Freezing one spin at a time: a lower bound for a C₁₂H₁₂ dianion with one square in the Hubbard model

The neutral parent is C₁₂H₁₂, with the SMILES [CH2]C=CC1=CC(C(=C)C([CH2])=C)=C1. Its 12 carbons, numbered in that order, have one π orbital each, and the 12 bonds are 1–2–…–8, 9–10, 4–12, 6–12, 7–9 and 9–11. The Hamiltonian is H = −t Σ hᵢⱼ + U Σ nᵢ↑nᵢ↓, where hᵢⱼ = Σσ (c†ᵢσ cⱼσ + h.c.) hops along a bond. Here t = 1 and U = 3, so energies are in units of t.

We bound E₀, the lowest energy of this finite lattice model with 14 π electrons, from below using only 12×12 matrices.

Bounds are rounded outwards (lower ones down, upper ones up), unless marked “about”. Gaps and percentages come from the printed numbers.

The Hückel levels are ±2.363, ±1.868, ±1.414, ±0.894, ±0.358 and 0 (twice), so 14 free electrons close a shell below a gap of 0.358. Minimizing the one-body part and the interaction separately gives about −7.79. From above, the best determinant found, which breaks spin symmetry with |n↑ − n↓| up to 0.72, gives −2.093 and a Lanczos vector of spin 0 over 627,264 determinants gives E₀ ≤ −3.129, a correlation energy of 1.036.

Every multiplet has a state with seven electrons of each spin. Write H = H↑ + H↓, where H↑ has the up spins' one-body terms and half of the interaction. The down electrons don't move in H↑ (a Falicov–Kimball model), so its minimum is found by freezing them on seven atoms, raising those by 1.5, and filling the lowest seven levels. H↓ has the same minimum. There are 792 patterns, in 428 symmetry classes, and all were bounded in interval arithmetic in 0.03 s. These are the lowest eight and the highest two. A bond is cut if just one of its ends holds a frozen electron.

frozen on | equivalent patterns | bonds cut | moving electrons there | energy ≥
{2, 3, 4, 6, 7, 8, 9} | 1 | 7 | 2.67 | −2.3533
{1, 2, 4, 6, 7, 8, 9} | 1 | 8 | 2.72 | −2.2961
{2, 4, 5, 6, 7, 8, 9} | 2 | 7 | 2.69 | −2.2331
{1, 2, 3, 4, 6, 8, 9} | 1 | 9 | 2.79 | −2.2287
{2, 4, 6, 7, 8, 9, 10} | 2 | 8 | 2.72 | −2.2233
{1, 3, 4, 6, 7, 8, 9} | 1 | 8 | 2.79 | −2.2186
{1, 2, 3, 4, 6, 7, 9} | 1 | 7 | 2.77 | −2.2037
{1, 2, 3, 6, 7, 8, 9} | 1 | 5 | 2.79 | −2.1885
{1, 4, 5, 8, 10, 11, 12} | 1 | 7 | not unique | −1.1182
{1, 5, 6, 8, 10, 11, 12} | 1 | 7 | not unique | −1.0946

With {2, 3, 4, 6, 7, 8, 9} frozen, the filled levels are −1.534, −0.994, −0.622, 0 (twice), 0.152 and 0.645, and the next is 1.624. Before rounding, the filled levels add up to the table's first energy, so E₀ ≥ 2×(−2.3533) = −4.7066. That closes 66% of the distance from −7.79 to the upper bound and leaves 152% of the correlation energy.

Nothing yet makes the frozen and the moving electrons share one density, as the two spins do at Sᶻ = 0 in any multiplet. Adding Σ wᵢ(nᵢ↑ − nᵢ↓) to H↑ and subtracting it from H↓ leaves H unchanged, and keeps the halves mirror images. A moving electron now pays wᵢ and a frozen one −wᵢ. The table gives mean densities per spin and atom for the pattern above, each rounded on its own, and tuned values of w, with w₁ = 0.

equivalent atoms | frozen | moving | trial state | w
1 | 0 | 0.86 | 0.58 | 0
2 | 1 | 0.33 | 0.56 | −0.11
3 | 1 | 0.55 | 0.61 | −0.05
4 | 1 | 0.35 | 0.60 | −0.11
5, 12 | 0 | 0.85 | 0.53 | 0.04
6 | 1 | 0.31 | 0.55 | −0.09
7 | 1 | 0.53 | 0.54 | −0.17
8 | 1 | 0.30 | 0.55 | −0.02
9 | 1 | 0.31 | 0.61 | −0.17
10, 11 | 0 | 0.88 | 0.67 | 0.05

lowest patterns now | bonds cut | filled levels' sum ≥ | Σw over the pattern | energy ≥
{2, 5, 7, 8, 9, 10, 12} | 8 | −2.2312 | −0.34 | −1.8912
{2, 3, 5, 8, 9, 10, 12} | 9 | −2.1084 | −0.22 | −1.8884
{1, 2, 3, 4, 5, 7, 10} | 6 | −2.2382 | −0.35 | −1.8882
{1, 3, 4, 5, 6, 8, 10} | 7 | −2.0668 | −0.18 | −1.8868
{3, 5, 7, 8, 9, 10, 12} | 8 | −2.1662 | −0.28 | −1.8862
{1, 3, 4, 5, 6, 7, 10} | 7 | −2.2146 | −0.33 | −1.8846

So E₀ ≥ 2×(−1.8912) = −3.7824, and the gap shrinks by 59%, to 63% of the correlation energy. For other U and electron numbers N the same steps give:

U | N | a lowest pattern at w = 0 | bonds cut | E₀ ≥ | with tuned w | E₀ ≤ (determinant)
−4 | 14 | {1, 3, 5, 7, 10, 11, 12} | 12 | −35.641 | −35.143 | −33.424
0.5 | 14 | {2, 3, 4, 6, 7, 8, 9} | 7 | −12.091 | −11.771 | −11.674
2 | 14 | {2, 3, 4, 6, 7, 8, 9} | 7 | −7.473 | −6.680 | −5.612
4 | 14 | {2, 3, 4, 6, 7, 8, 9} | 7 | −2.111 | −1.112 | 0.993
8 | 14 | {2, 3, 4, 6, 7, 8, 9} | 7 | 7.306 | 8.277 | 10.997
16 | 14 | {4, 5, 6, 7, 8, 9, 12} | 3 | 24.151 | 24.904 | 27.594
3 | 12 | {2, 4, 6, 8, 10, 11} | 11 | −8.537 | −8.537 | −6.741
3 | 16 | {1, 2, 3, 4, 5, 6, 7, 9} | 5 | 0.652 | 1.586 | 2.940